A quantum dot of 22 unit cubes in three layers

Layer 1:
· A · · ·
B C D · ·
E F G · ·

Layer 2:
· H · · ·
I J K · ·
L M N O P

Layer 3:
· Q R · ·
· S T · ·
· U V · ·

Layers are stacked along z, with x to the right and y up the page. Bound the lowest eigenvalue λ of the continuum −∇² in the union of A to V, with ψ = 0 on its surface. How is the kinetic energy shared between the directions?

Bounds, including the ranges in percent, are rounded outwards (lower ones down, upper ones up). Gaps and those ranges come from the printed bounds.

Enlarging the dot lowers λ, so the enclosing 5×3×3 box gives λ ≥ π²(1/25 + 1/9 + 1/9) ≥ 2.588. The ball of the same volume 22, with a radius just under 1.7383, lies lower too (Faber–Krahn), so λ ≥ π²/1.7383² ≥ 3.266. Along a wall-to-wall chord of length ℓ, the kinetic energy is at least π²/ℓ² per unit probability. Summed over the axis-parallel chords through a point, 1/ℓ² is 1/25 + 1/9 + 1/9 = 59/225 in M; 1/9 + 1/9 + 1/9 = 1/3 in C, F and J; 1/25 + 1/9 + 1/4 = 361/900 in N; 1/9 + 1/9 + 1/4 = 17/36 in D, G, K, Q, S, T, U and V; 1/25 + 1/4 + 1/4 = 27/50 in L; 1/9 + 1/4 + 1/4 = 11/18 in B, E and I; and no less in A, H, O, P and R. So λ ≥ 59π²/225 ≥ 2.588.

A plane section, which costs at least its own lowest level (certified separately), can replace two of the chords. Each cube then pays for its section and for the chord normal to it.

normal | sections and their lower bounds | a cheapest cube | λ ≥
x | ACFHJMQSU 2.19; DGKNRTV 3.47; BEIL 4.93; O, P 19.73 | M: 2.19 + π²/25 | 2.58
y | EFGLMNOPUV 2.57; BCDIJKST 2.72; AHQR 9.35 | F: 2.57 + π²/9 | 3.66
z | HIJKLMNOP 3.21; ABCDEFG 3.26; QRSTUV 3.56 | H: 3.21 + π²/9 | 4.30

The inscribed 3×2×2 box BCDEFGIJKLMN gives λ ≤ 11π²/18 ≤ 6.032. A better trial state mixes the normalized ground states of three boxes, each extended by zero: u₁ on BCDEFGIJKLMN (3×2×2, level 6.032), u₂ on CDFGJKMNSTUV (2×2×3, level 6.032) and u₃ on ACFHJMQSU (1×3×3, level 12.07). Where they overlap, (∫uᵢuⱼ, ∫∇uᵢ·∇uⱼ) is (0.656, 3.06) for u₁u₂; (0.470, 1.55) for u₁u₃; (0.486, 2.27) for u₂u₃. These are rounded to the safe side, and ψ = 10u₁ + 9u₂ + 2u₃ has ∫ψ² ≥ 339.376 and ∫|∇ψ|² ≤ 1834.592, so λ ≤ 5.406.

Hersch's method gives each shared face its own number p, and adds p∫ψ² over that face to the energy on one side and −p∫ψ² on the other, which changes nothing in total. Each cube then separates into intervals with these Robin coefficients at their ends (∞ at walls), and λ is at least the lowest cube's level. The table gives each interval's two coefficients and its ground state, with rounded constants and coordinates measured within the cube, and adds up the exact levels, each rounded down.

cube | x ends: ground state | y | z | level ≥
A | (∞, ∞): sin(πx) | (−2.6, ∞): sinh(2.57(1−y)) | (∞, −0.4): sin(1.26z) | 9.86 − 6.61 + 1.59 = 4.84
B | (∞, −1): x | (0.3, ∞): sin(1.74(1−y)) | (∞, −0.4): sin(1.26z) | 3.03 + 1.59 = 4.62
C | (1, 0.7): cos(1.21x − 0.69) | (0.1, 2.6): sin(1.22(1−y) + 0.44) | (∞, −0.4): sin(1.26z) | 1.47 + 1.47 + 1.59 = 4.53
D | (−0.7, ∞): sin(0.921(1−x)) | (0.1, ∞): sin(1.63(1−y)) | (∞, −0.6): sin(1.05z) | 0.84 + 2.66 + 1.10 = 4.60
E | (∞, −0.6): sin(1.05x) | (∞, −0.3): sin(1.35y) | (∞, −0.4): sin(1.26z) | 1.10 + 1.82 + 1.59 = 4.51
F | (0.6, 0.4): cos(0.956x − 0.56) | (∞, −0.1): sin(1.50y) | (∞, −0.5): sin(1.17z) | 0.91 + 2.26 + 1.35 = 4.52
G | (−0.4, ∞): sin(1.26(1−x)) | (∞, −0.1): sin(1.50y) | (∞, −0.7): sin(0.921z) | 1.59 + 2.26 + 0.84 = 4.69
H | (∞, ∞): sin(πx) | (−2.4, ∞): sinh(2.36(1−y)) | (0.4, 0.2): cos(0.750z − 0.49) | 9.86 − 5.56 + 0.56 = 4.86
I | (∞, −1.5): sinh(1.29x) | (0.3, ∞): sin(1.74(1−y)) | (0.4, ∞): sin(1.79(1−z)) | −1.66 + 3.03 + 3.20 = 4.57
J | (1.5, 0.7): cos(1.33x − 0.85) | (0.2, 2.4): sin(1.25(1−y) + 0.48) | (0.4, 1): cos(1.09z − 0.35) | 1.76 + 1.56 + 1.19 = 4.51
K | (−0.7, ∞): sin(0.921(1−x)) | (0.2, ∞): sin(1.69(1−y)) | (0.6, 0.3): cos(0.905z − 0.59) | 0.84 + 2.85 + 0.81 = 4.50
L | (∞, −1.1): sinh(0.553x) | (∞, −0.3): sin(1.35y) | (0.4, ∞): sin(1.79(1−z)) | −0.31 + 1.82 + 3.20 = 4.71
M | (1.1, 0.3): cos(1.07x − 0.80) | (∞, −0.2): sin(1.43y) | (0.5, 1.1): cos(1.16z − 0.41) | 1.14 + 2.05 + 1.35 = 4.54
N | (−0.3, 3.9): sin(1.03(1−x) + 0.26) | (∞, −0.2): sin(1.43y) | (0.7, 0.9): cos(1.18z − 0.53) | 1.05 + 2.05 + 1.40 = 4.50
O | (−3.9, 3.9): exp(−3.9x) | (∞, ∞): sin(πy) | (∞, ∞): sin(πz) | −15.21 + 9.86 + 9.86 = 4.51
P | (−3.9, ∞): sinh(3.90(1−x)) | (∞, ∞): sin(πy) | (∞, ∞): sin(πz) | −15.19 + 9.86 + 9.86 = 4.53
Q | (∞, 1.2): sin(2.09x) | (−1.5, ∞): sinh(1.29(1−y)) | (−0.2, ∞): sin(1.43(1−z)) | 4.37 − 1.66 + 2.05 = 4.76
R | (−1.2, ∞): sinh(0.790(1−x)) | (−2.2, ∞): sinh(2.14(1−y)) | (∞, ∞): sin(πz) | −0.63 − 4.58 + 9.86 = 4.65
S | (∞, 0.5): sin(1.84x) | (0.2, 1.5): cos(1.11y − 0.18) | (−1, ∞): (1−z) | 3.37 + 1.23 = 4.60
T | (−0.5, ∞): sin(1.17(1−x)) | (0.1, 2.2): sin(1.17(1−y) + 0.49) | (−0.3, ∞): sin(1.35(1−z)) | 1.35 + 1.36 + 1.82 = 4.53
U | (∞, 0.2): sin(1.69x) | (∞, −0.2): sin(1.43y) | (−1.1, ∞): sinh(0.553(1−z)) | 2.85 + 2.05 − 0.31 = 4.59
V | (−0.2, ∞): sin(1.43(1−x)) | (∞, −0.1): sin(1.50y) | (−0.9, ∞): sin(0.542(1−z)) | 2.05 + 2.26 + 0.29 = 4.60

Hence λ ≥ 4.50, set by K and N, which beats the planes' 4.30. Subdividing tightens this. Each row below uses the optimal p on its grid for the lower bound, and Rayleigh–Ritz with piecewise triquadratic functions for the upper one. Graded parts grow as 1:3:5 from both ends.

parts per side | numbers p | functions | lower | upper | gap/upper | time
1 | 37 | 81 | 4.56 | 4.92 | 7.3% | 20 ms
2 equal | 412 | 987 | 4.66 | 4.87 | 4.3% | 0.1 s
4 equal | 3760 | 9495 | 4.749 | 4.846 | 2.0% | 1.6 s
4 graded | 3760 | 9495 | 4.773 | 4.839 | 1.4% | 2.0 s
6 graded | 13212 | 33971 | 4.801 | 4.836 | 0.72% | 20 s

Let T be the ground state's kinetic energy along one axis. Multiplying that term by t is the same as dividing lengths along the axis by √t, and the new level is at most 4.836 + (t − 1)T.

axis | t | lower | upper | hence
x | 0.64 | 4.193 | 4.256 | T ≤ 1.79
x | 1.44 | 5.391 | 5.461 | T ≥ 1.26
y | 0.64 | 4.055 | 4.107 | T ≤ 2.17
y | 1.44 | 5.599 | 5.685 | T ≥ 1.73
z | 0.64 | 4.274 | 4.335 | T ≤ 1.57
z | 1.44 | 5.349 | 5.420 | T ≥ 1.16

With 4.801 ≤ λ ≤ 4.836, T is 26% to 38% of λ along x (the best trial state has 31.1%), 35% to 46% of λ along y (the best trial state has 40.9%) and 23% to 33% of λ along z (the best trial state has 28.0%).